LiHe₃⁸⁺ as a square: a lower bound from the local energy of a combination of Slater functions

An electron moves around these fixed nuclei, with positions (x, y, z) in bohr:
  1: charge 3 at (0.44, 0.44, 0)
  2: charge 2 at (−0.96, 0.44, 0)
  3: charge 2 at (−0.96, −0.96, 0)
  4: charge 2 at (0.44, −0.96, 0)
E is the ground-state energy. In atomic units, without the constant repulsion between the nuclei, H = −∇²/2 + V, where V is the sum over the nuclei of −(charge)/(distance from the nucleus). Write Δ for ∇².
A variational calculation with many Gaussians gives E ≈ −8.53 (computed). The task is to prove a lower bound without a basis set.

Terms that are alike share a coefficient, and are written as sums:
  Σ is over all the nuclei
  Σ_A is over nucleus 1
  Σ_C is over nucleus 3
  Σ_K is over the pairs (1, 2) and (1, 4), 1.4 apart
  Σ_L is over the pairs (2, 3) and (4, 3), 1.4 apart
  Σ_M is over the pair (1, 3), 2.0 apart
  Σ_N is over the pair (2, 4), 2.0 apart
Inside a sum, a is the electron's distance from the first nucleus and b from the second. So |∇a| = 1 and Δa = 2/a, and c = ∇a·∇b is the cosine of the angle between the directions to the two nuclei. Also r² = x² + y² + z².

For a positive function P, which may have cusps but no kink across a surface, the local energy of φ = P is
  W = Hφ/φ = V − ΔP/(2P).
For any state ψ, integration by parts gives ⟨ψ|H − W|ψ⟩ = ∫|∇ψ − ψ∇φ/φ|²/2 ≥ 0, so E ≥ inf W (Barta's inequality). If P is a linear combination of fixed functions, W ≥ a given bound is one linear constraint on the coefficients for each point, so the best bound comes from linear programs, and needs no integrals. Only a few constraints are active. Adding a multiple of f to P changes W at the rate ((V − W)f − Δf/2)/P. The sum of these rates, weighted by the active constraints' Lagrange multipliers, is the rate at which the best bound starts to change, so it gives the coefficient's sign. The exception is an f that outgrows P far away, as a negative coefficient would then make P negative. Limits are for ε → 0⁺. Where W diverges, the constraint is that its leading coefficient is not negative, and the rates are those of that coefficient. The rates use the printed coefficients. Multipliers and optimized values are only computed. The multipliers add up to 1, apart from those where W diverges, and negligible ones are left out. “Proved” means that P > 0 and W ≥ the bound were verified for all configurations by interval arithmetic on boxes, with 1/r as a coordinate far away, and with each pole bounded through its coefficient. Proved bounds are rounded down, and the gaps and their percentages come from the bounds and E as printed.

Far away, W tends to −k²/2 if P falls off as exp(−kr), so the bound can only approach E if k ≤ √(−2E) ≈ 4.13. Start with equal orbitals on all the nuclei, P = Σ(exp(−3.7a)). At a nucleus, W has a pole with coefficient 3.7/P minus the charge. For one nucleus of each kind:
  nucleus 1: P ≈ 1.012, coefficient 0.656
  nucleus 2: P ≈ 1.012, coefficient 1.656
  nucleus 3: P ≈ 1.012, coefficient 1.656
No pole is negative, and E ≥ −12.3 is proved, which leaves a gap of 3.8 to the computed E. W is lowest at (−0.19, −0.19, 0), 0.89 from nucleus 1, which is constraint (1).

Each new term comes from a scan of simple ones, with exponents and constants sized from the variational calculation. Every candidate in turn is added, with all the coefficients roughly optimized, and is set aside if that fails or makes them very large. One of the rest is picked by how close its bound comes to the computed E, with a penalty for a long formula. The other candidates shown are sampled afterwards, favouring those that gain, but leaving out any that beat it or nearly tie. Pairs of the candidates shown are tried too, though some may be skipped. A pair is kept only if it looks clearly better than those tried that include the term picked and have no tiny coefficient. These tries are reported only when they are adopted.

Round 1. About 130 candidates are tried for a term βf, including these:
  f = Σ_A(a exp(−3.7a)), Δf = Σ_A((2/a − 14.8 + 13.69a) exp(−3.7a)). It outgrows P far away, so β ≥ 0.
  f = Σ_M((a − b)² exp(−1.85a − 1.85b)), Δf = Σ_M((4(a − b)/a − 3.7(a − b)²/a − 4(a − b)/b − 3.7(a − b)²/b + 4(1 − c) + 6.845(1 + c)(a − b)²) exp(−1.85a − 1.85b)).
  f = Σ_A(a exp(−6a)), Δf = Σ_A((2/a − 24 + 36a) exp(−6a)).
  f = Σ_M((a + b) exp(−1.85a − 1.85b)), Δf = Σ_M((2/a − 3.7(a + b)/a + 2/b − 3.7(a + b)/b − 7.4(1 + c) + 6.845(1 + c)(a + b)) exp(−1.85a − 1.85b)). It outgrows P far away, so β ≥ 0.
With all the coefficients optimized again:
  f | rate at (1) | best β | bound
  Σ_A(a exp(−3.7a)) | 1.0 | 0.66 | −11.8
  Σ_M((a − b)² exp(−1.85a − 1.85b)) | −0.89 | −0.74 | −11.9
  Σ_A(a exp(−6a)) | −0.11 | −1.9 | −12.0
  Σ_M((a + b) exp(−1.85a − 1.85b)) | 2.8 | 5.3 | −9.5
Keep Σ_M((a + b) exp(−1.85a − 1.85b)), so that P = Σ(exp(−3.7a)) + β Σ_M((a + b) exp(−1.85a − 1.85b)).
With β = 5.3, E ≥ −9.54 is proved, which leaves a gap of 1.0.
At the optimum, the active constraints are:
  (1) (0.41, 0.17, 0), 0.27 from nucleus 1: multiplier 0.79
  (2) (−0.32, 0.58, 0), 0.66 from nucleus 2: multiplier 0.21

Round 2. About 130 candidates are tried for a term γf, including these:
  f = Σ_C(a exp(−10a)), Δf = Σ_C((2/a − 40 + 100a) exp(−10a)).
  f = Σ_K(exp(−2.96a − 0.74b)), Δf = Σ_K((−5.92/a − 1.48/b + 0.5476(17 + 8c)) exp(−2.96a − 0.74b)).
  f = Σ_K(exp(−3a − 3b)), Δf = Σ_K((−6/a − 6/b + 18 + 18c) exp(−3a − 3b)).
  f = Σ_M(exp(−0.74a − 2.96b)), Δf = Σ_M((−1.48/a − 5.92/b + 0.5476(17 + 8c)) exp(−0.74a − 2.96b)).
  f = Σ_L((a − b)² exp(−1.85a − 1.85b)), Δf = Σ_L((4(a − b)/a − 3.7(a − b)²/a − 4(a − b)/b − 3.7(a − b)²/b + 4(1 − c) + 6.845(1 + c)(a − b)²) exp(−1.85a − 1.85b)).
  f = Σ_C(a exp(−6a)), Δf = Σ_C((2/a − 24 + 36a) exp(−6a)).
With all the coefficients optimized again:
  f | rates at (1), (2) | weighted sum | best γ | bound
  Σ_C(a exp(−10a)) | −0.0000024, −0.000012 | −0.0000044 | no gain (meaning under about 1% of what is left to gain)
  Σ_K(exp(−2.96a − 0.74b)) | 1.2, 0.41 | 1.0 | 1.1 | −9.28
  Σ_K(exp(−3a − 3b)) | 0.16, 0.36 | 0.20 | 1.6 | −9.32
  Σ_M(exp(−0.74a − 2.96b)) | −0.030, −0.017 | −0.027 | −2.6 | −9.46
  Σ_L((a − b)² exp(−1.85a − 1.85b)) | −0.038, −0.015 | −0.033 | −1.1 | −9.51
  Σ_C(a exp(−6a)) | −0.0011, −0.0028 | −0.0015 | no gain
Keep Σ_K(exp(−2.96a − 0.74b)), so that P = Σ(exp(−3.7a)) + β Σ_M((a + b) exp(−1.85a − 1.85b)) + γ Σ_K(exp(−2.96a − 0.74b)).
With γ = 1 and β = 6, E ≥ −9.3 is proved, which leaves a gap of 0.77.
At the optimum, the active constraints are:
  (1) (−0.48, 0.4, 0), 0.48 from nucleus 2: multiplier 0.8
  (2) (0.57, 0.57, 0), 0.18 from nucleus 1: multiplier 0.2

Round 3. So far k = 3.7. Try other values in P = Σ(exp(−ka)) + β Σ_M((a + b) exp(−0.5ka − 0.5kb)) + γ Σ_K(exp(−0.8ka − 0.2kb)), optimizing the coefficients for each:
  k = 2.9: −11.58
  k = 3.3: −9.78
  k = 3.5: −9.36
  k = 3.7: −9.28
  k = 3.8: −9.32
  k = 4.1: −9.78
So k stays at 3.7.

Round 4. About 120 candidates are tried for a term δf, including these:
  f = Σ_M(ab exp(−1.85a − 1.85b)), Δf = Σ_M((2a/b + 2b/a − 3.7a(2 + c) − 3.7b(2 + c) + 2c + 6.845ab(1 + c)) exp(−1.85a − 1.85b)). It outgrows P far away, so δ ≥ 0.
  f = Σ_K((b − a) exp(−3.7b)), Δf = Σ_K((−2/a + 2/b − 7.4(b − a)/b + 7.4(c − 1) + 13.69(b − a)) exp(−3.7b)).
  f = Σ_L(exp(−1.85a − 1.85b)/(a + b)), Δf = Σ_L((−3.7/(a(a + b)) − 3.7/(b(a + b)) + 6.845(1 + c)/(a + b) − 2/(a(a + b)²) − 2/(b(a + b)²) + 7.4(1 + c)/(a + b)² + 4(1 + c)/(a + b)³) exp(−1.85a − 1.85b)).
  f = Σ_N(b exp(−3.7a) + a exp(−3.7b)), Δf = Σ_N((2/b − 7.4b/a + 13.69b − 7.4c) exp(−3.7a) + (2/a − 7.4a/b + 13.69a − 7.4c) exp(−3.7b)).
  f = Σ_L(b² exp(−3.7a)), Δf = Σ_L((6 − 7.4b²/a + 13.69b² − 14.8bc) exp(−3.7a)). It outgrows P far away, so δ ≥ 0.
  f = Σ_M((a − b)² exp(−1.85a − 1.85b)).
With all the coefficients optimized again:
  f | rates at (1), (2) | weighted sum | best δ | bound
  Σ_M(ab exp(−1.85a − 1.85b)) | 0.041, −0.082 | 0.016 | 9.9 | −9.18
  Σ_K((b − a) exp(−3.7b)) | 2.3, −0.094 | 1.8 | 0.28 | −9.02
  Σ_L(exp(−1.85a − 1.85b)/(a + b)) | −0.063, −0.0088 | −0.052 | −0.26 | −9.27
  Σ_N(b exp(−3.7a) + a exp(−3.7b)) | −1.1, −0.15 | −0.91 | −0.19 | −9.12
  Σ_L(b² exp(−3.7a)) | −0.057, −0.39 | −0.12 | no gain
  Σ_M((a − b)² exp(−1.85a − 1.85b)) | −0.062, −0.073 | −0.064 | −4.4 | −9.04
Keep Σ_K((b − a) exp(−3.7b)), so that P = Σ(exp(−3.7a)) + β Σ_M((a + b) exp(−1.85a − 1.85b)) + γ Σ_K(exp(−2.96a − 0.74b)) + δ Σ_K((b − a) exp(−3.7b)).
With δ = 0.3, γ = 0.7 and β = 4.3, E ≥ −9.03 is proved, which leaves a gap of 0.50.

So far, P = Σ(exp(−3.7a)) + 4.3 Σ_M((a + b) exp(−1.85a − 1.85b)) + 0.7 Σ_K(exp(−2.96a − 0.74b)) + 0.3 Σ_K((b − a) exp(−3.7b))
gives E ≥ −9.03. The gap is 5.9% of the binding energy, −E.

The search went further. Those steps are left out, as each gained little or was not proved, but they did lead to a better bound. The best one proved is E ≥ −8.96, which leaves a gap of 0.43, and comes from
  P = Σ(exp(−3.7a)) + 3 Σ_M((a + b) exp(−1.85a − 1.85b)) + 0.9 Σ_K(exp(−2.96a − 0.74b)) + 0.3 Σ_K((b − a) exp(−3.7b)) − 0.1 Σ_L(b exp(−3.7a)).